Is there a bond in the 2pσ state of an electron and the charges 2/3 and 1/3?

An electron in ℝ³ has H = −½Δ − 2/(3r_A) − 1/(3r_B) in atomic units, with A and B fixed R apart. In ξ = (r_A+r_B)/R and η = (r_B−r_A)/R, the level that becomes 2p in the united atom, 2pσ, has axial angular momentum m = 0, no node in ξ and one node in η. With its energy E(R), does W = E + 2/(9R) have a well, or dip under its limit at infinite R?

Bounds are rounded outwards (lower ones down, upper ones up), with the well's depth rounded down and distances after "good to" up. The percentage comes from the printed numbers.

1sσ and 2pσ never cross, so at large R they end at −2/9 (n = 1 on A) and −1/18 (n = 1 on B) (in a tie B's state is lower, as it feels the larger neighbour), 2pσ with parabolic numbers n₁ = 0, n₂ = 0. There W ≈ −1/18 − 4/(9R) (uncertified), which attracts at long range through the charges 2/3 and −2/3 of the fragments.

With E = −2p²/R², 2r_Ar_B(H−E) is the sum of X = −∂(ξ²−1)∂ + p²(ξ²−1) − Rξ on ξ > 1 and Y = −∂(1−η²)∂ + p²(1−η²) − (1/3)Rη on |η| < 1. X's lowest eigenvalue α and Y's second β grow with p and cancel at the level, so 2pσ lies above a trial energy exactly when α + β > 0 there. On Laguerre and Legendre series, X and Y are diagonal plus a sum of squares. Dropping the squares beyond a cut gives exact floors under α and β, and zeroing the coefficients beyond it gives ceilings.
An uncertified scan of the curve suggests three distances, and their energies the trial value W = −0.111, where p² = (1/9)R + 0.0555R²:
R = 4, p² ≈ 1.3324: α ≥ −2.53 and β ≥ 2.75, so α + β ≥ 0.22.
R = 6, p² ≈ 2.6647: α ≤ −3.67 and β ≤ 3.64, so α + β ≤ −0.03.
R = 8, p² ≈ 4.4409: α ≥ −4.78 and β ≥ 4.83, so α + β ≥ 0.05.
So W is under −0.111 at 6 but above it at 4 and 8, and has a minimum between. Shorter cuts at N Laguerre and L Legendre terms show how many that takes:
N | L | W(4) ≥ | W(6) ≤ | W(8) ≥ | well? | time
2 | 3 | −0.1238 | −0.1105 | −0.1339 | undecided | 7 ms
2 | 5 | −0.0984 | −0.1124 | −0.1100 | yes | 7 ms
2 | 7 | −0.0984 | −0.1124 | −0.1096 | yes | 8 ms

Closer triples narrow it. W(6.2) is at least 0.00012 under W(6) and 2.0×10⁻⁶ under W(6.4). W(6.3) is at least 3.3×10⁻⁷ under W(6.28) and 8.9×10⁻⁷ under W(6.32). W(6.296) is at least 2.4×10⁻⁹ under W(6.294) and 9.7×10⁻⁹ under W(6.298). So a minimum lies within 0.002 of 6.296, where W ≤ −0.1125.

Here are more enclosures along 2pσ. The kinetic energy T, and W's slope, which the virial theorem gives as −(W+T)/R from unrounded values, are uncertified.
R | E | W + 1/18 | T | slope
3.8 | [−0.1534, −0.1533] | [−0.0394, −0.0392] | 0.166 | −0.019
5 | [−0.1535, −0.1534] | [−0.0535, −0.0534] | 0.141 | −0.0063
6.2 | [−0.1484, −0.1483] | [−0.0571, −0.0569] | 0.114 | −0.0003
7.9 | [−0.1380, −0.1379] | [−0.0544, −0.0542] | 0.0872 | 0.0029
10 | [−0.1251, −0.1250] | [−0.0474, −0.0472] | 0.0677 | 0.0035
16 | [−0.0994, −0.0993] | [−0.0300, −0.0298] | 0.0513 | 0.0021
25 | [−0.0826, −0.0825] | [−0.0182, −0.0180] | 0.0544 | 0.00077

To cover the gaps between these points, note that the product RE falls as R grows, with slope −T. So a floor under E at R keeps W ≥ −0.16 inwards as far as (RE + 2/9)/(−0.16):
E(25) ≥ −0.0826 gives RW ≥ −2.065 + 2/9, good to 12.
E(12) ≥ −0.115 gives RW ≥ −1.38 + 2/9, good to 7.3.
E(7.3) ≥ −0.142 gives RW ≥ −1.0366 + 2/9, good to 5.1.
E(5.1) ≥ −0.154 gives RW ≥ −0.7854 + 2/9, good to 3.6.
E(3.6) ≥ −0.153 gives RW ≥ −0.5508 + 2/9, good to 2.1.
E(2.1) ≥ −0.14 gives RW ≥ −0.294 + 2/9, good to 0.5.
E(0.5) ≥ −0.126 gives RW ≥ −0.063 + 2/9, good to 0.
That is 7 steps. W ≥ −0.122 takes 15 steps (80 ms). W ≥ −0.114 takes 40 steps (0.3 s).

So the least W for R ≤ 25 is in [−0.114, −0.1125], a gap of 2.6% of the depth 0.0569 that comes next. 2pσ is bound by at least 0.0569 hartree (1.5 eV) against −1/18. Multiplying both charges by t, at R/t, multiplies E by t² and the repulsion by t³, so it stays bound for t < 1 + 0.0569×6.296/(2/9), which is at least 2.6.